Klein–Gordon levels of a spinless particle in a logarithmically softened charge, from both sides

In the continuum in two dimensions (ħ = c = 1, unit mass), (E − V)²ψ = (1 − ∇²)ψ with V = −0.2 ln(1 + 1/r). Bound the lowest positive E for m = 0, |m| = 1 and |m| = 2. Errors are relative to the binding energy 1 − E.

Bounds are rounded outwards (lower ones down, upper ones up). Errors come from the printed numbers.

In each sector, and for any φ(r), completing a square gives 1 − ∇² ≥ M = 1 + φ′ + (2|m| + 1)φ/r − φ². A solution needs (E − V)² ≥ M somewhere, and V ≤ 0, so E ≥ inf L with L = V + √M. From above, a trial energy E < 1 is at or above the level once ⟨(E − V)²⟩ ≥ 1 + ⟨p²⟩ in some state, so any reduced radial function u gives E ≤ ⟨V⟩ + √(1 + ⟨p²⟩ − ⟨V²⟩ + ⟨V⟩²). From a simple start, and with coefficients from convex optimization, each step adds the term that does best and can be rounded and proved in interval arithmetic, with near ties going to the shorter formula. A few of the others, picked by rank, are compared with it, using unrounded and uncertified optima. The tables give L at a few radii, the lower bound's error, and the time to round and prove it. Errors are measured from the middle of a validated node count's interval.

Take m = 0.
1. With φ = 0.27, M = 0.27/r + 0.9271 and L ≥ 0.9494, tightest at r ≈ 1.9.
2. Adding 1/(0.5 + r) removes 89% of the error. That gain would be 98% as large with r/(1 + r) and 44% with r/(100 + r²). With φ = 0.273 − 0.119/(0.5 + r), M = 0.273/r + 0.925471 − 0.119/(r(0.5 + r)) + 0.064974/(0.5 + r) + 0.104839/(0.5 + r)² and L ≥ 0.9584, tightest at r ≈ 2.6.
3. Adding r/(2 + r) removes 80% of the error. That gain would be 98% as large with e^(−2r) and 62% with r/√(0.25 + r²). With φ = 0.239 − 0.0948/(0.5 + r) + 0.0435r/(2 + r), φ′ + φ/r = 0.239/r − 0.1896/(r(1 + 2r)²) + 0.0435(4 + r)/(2 + r)² and L ≥ 0.95926, tightest at r ≈ 2.4 and ∞.
4. Adding r/√(0.04 + r²) removes 33% of the error. That gain would be 76% as large with e^(−2r) and 25% with 1/(5 + r). With φ = 0.226 − 0.095/(0.5 + r) + 0.0441r/(2 + r) + 0.0121r/√(0.04 + r²), φ′ + φ/r = 0.226/r − 0.19/(r(1 + 2r)²) + 0.0441(4 + r)/(2 + r)² + 0.0605(2 + 25r²)/(1 + 25r²)^(3/2) and L ≥ 0.95933, tightest at r ≈ 0.14 and 2.0.
A node count gives 0.9594739 < E < 0.9594740.
step | L(0.3) | L(1.4) | L(3.3) | L(6.6) | L(10) | error | time
1 | 1.0584 | 0.9505 | 0.9515 | 0.9557 | 0.9577 | 25% | 10 ms
2 | 0.9656 | 0.9594 | 0.9585 | 0.9595 | 0.9601 | 2.7% | 70 ms
3 | 0.95942 | 0.95935 | 0.95928 | 0.95931 | 0.95931 | 0.53% | 0.2 s
4 | 0.95994 | 0.95938 | 0.95937 | 0.95941 | 0.95941 | 0.36% | 0.3 s
u = √r e^(−0.23r) has ⟨p²⟩ = 0.0529, ⟨V⟩ ≈ −0.064733 and ⟨V²⟩ ≈ 0.007150, so the root is about 1.024666 and E ≤ 0.95994 (1.2%). u = √r e^(−0.251√(r² + 0.64)) has ⟨p²⟩ ≈ 0.0554215, ⟨V⟩ ≈ −0.0664381 and ⟨V²⟩ ≈ 0.0072407, so the root is about 1.0259604 and E ≤ 0.959523 (0.12%). The Schrödinger level, near 0.96114 with its rest mass, is too high by about 4.1%.

Take |m| = 1. As V ≥ −0.2/r, N = ½ + √(1 − 0.04) ≈ 1.479796 gives E ≥ N/√(N² + 0.04) ≥ 0.99098 (12%).
1. With φ = 0.124, M = 0.372/r + 0.984624 and L ≥ 0.99177, tightest at r ≈ 12.
2. Adding r/(4 + r²) removes 91% of the error. That gain would be 95% as large with 1/(2 + r). With φ = 0.1263 − 0.0593r/(4 + r²), M = 0.3789/r + 0.98404831 − 0.2372/(4 + r²) + 0.01497918r/(4 + r²) + 0.11508351r²/(4 + r²)² and L ≥ 0.991954, tightest at r ≈ 4.4 and 16.
3. Adding r/(0.5 + r) removes 77% of the error. That gain would be 73% as large with r/(0.25 + r²). With φ = 0.02 − 0.0107r/(4 + r²) + 0.10627r/(0.5 + r), φ′ + 3φ/r = 0.06/r − 0.0214(8 + r²)/(4 + r²)² + 0.42508(2 + 3r)/(1 + 2r)² and L ≥ 0.9919683, tightest at r ≈ 14.
A node count gives 0.991972638 < E < 0.991972639.
step | L(3) | L(8.4) | L(15) | L(24) | L(40) | error | time
1 | 0.99538 | 0.99186 | 0.99179 | 0.99190 | 0.99202 | 2.5% | 20 ms
2 | 0.992077 | 0.991961 | 0.991954 | 0.991957 | 0.991966 | 0.23% | 0.1 s
3 | 0.9919755 | 0.9919743 | 0.9919684 | 0.9919719 | 0.9919782 | 0.054% | 0.2 s
u = r^(3/2) e^(−0.12r) has ⟨p²⟩ = 9/625 = 0.0144, ⟨V⟩ ≈ −0.01515086 and ⟨V²⟩ ≈ 0.00032089, so the root is about 1.00712892 and E ≤ 0.9919781 (0.068%). u = r^1.56 e^(−0.126r) has ⟨p²⟩ ≈ 0.014689332, ⟨V⟩ ≈ −0.015301027 and ⟨V²⟩ ≈ 0.000322776, so the root is about 1.007273884 and E ≤ 0.99197286 (0.0028%).

Take |m| = 2. As V ≥ −0.2/r, N = ½ + √(4 − 0.04) ≈ 2.48997 gives E ≥ N/√(N² + 0.04) ≥ 0.99678 (4.2%).
1. With φ = 0.078, M = 0.39/r + 0.993916 and L ≥ 0.996892, tightest at r ≈ 36.
2. Adding r/(4 + r²) removes 99% of the error. That gain would be 96% as large with 1/(2 + r). With φ = 0.07852 − 0.03656r/(4 + r²), M = 0.3926/r + 0.9938346096 − 0.21936/(4 + r²) + 0.0057413824r/(4 + r²) + 0.0717833664r²/(4 + r²)² and L ≥ 0.99691008, tightest at r ≈ 35.
A node count gives 0.9969103326 < E < 0.9969103328.
step | L(10) | L(23) | L(37) | L(55) | L(80) | error | time
1 | 0.997263 | 0.996910 | 0.996892 | 0.996900 | 0.996911 | 0.59% | 20 ms
2 | 0.99691095 | 0.99691039 | 0.99691009 | 0.99691031 | 0.99691070 | 0.0082% | 0.1 s
u = r^(5/2) e^(−0.077r) has ⟨p²⟩ = 0.005929, ⟨V⟩ ≈ −0.006045266 and ⟨V²⟩ ≈ 0.000045151, so the root is about 1.002955829 and E ≤ 0.99691057 (0.0077%). u = r^2.54 e^(−0.0786r) has ⟨p²⟩ ≈ 0.00598528624, ⟨V⟩ ≈ −0.00607359550 and ⟨V²⟩ ≈ 0.00004540882, so the root is about 1.00298393107 and E ≤ 0.9969103356 (0.000094%).

Without the node counts, the best bounds above put the steps from one of these levels to the next between 0.03244 and 0.03265, and between 0.0049372 and 0.0049421.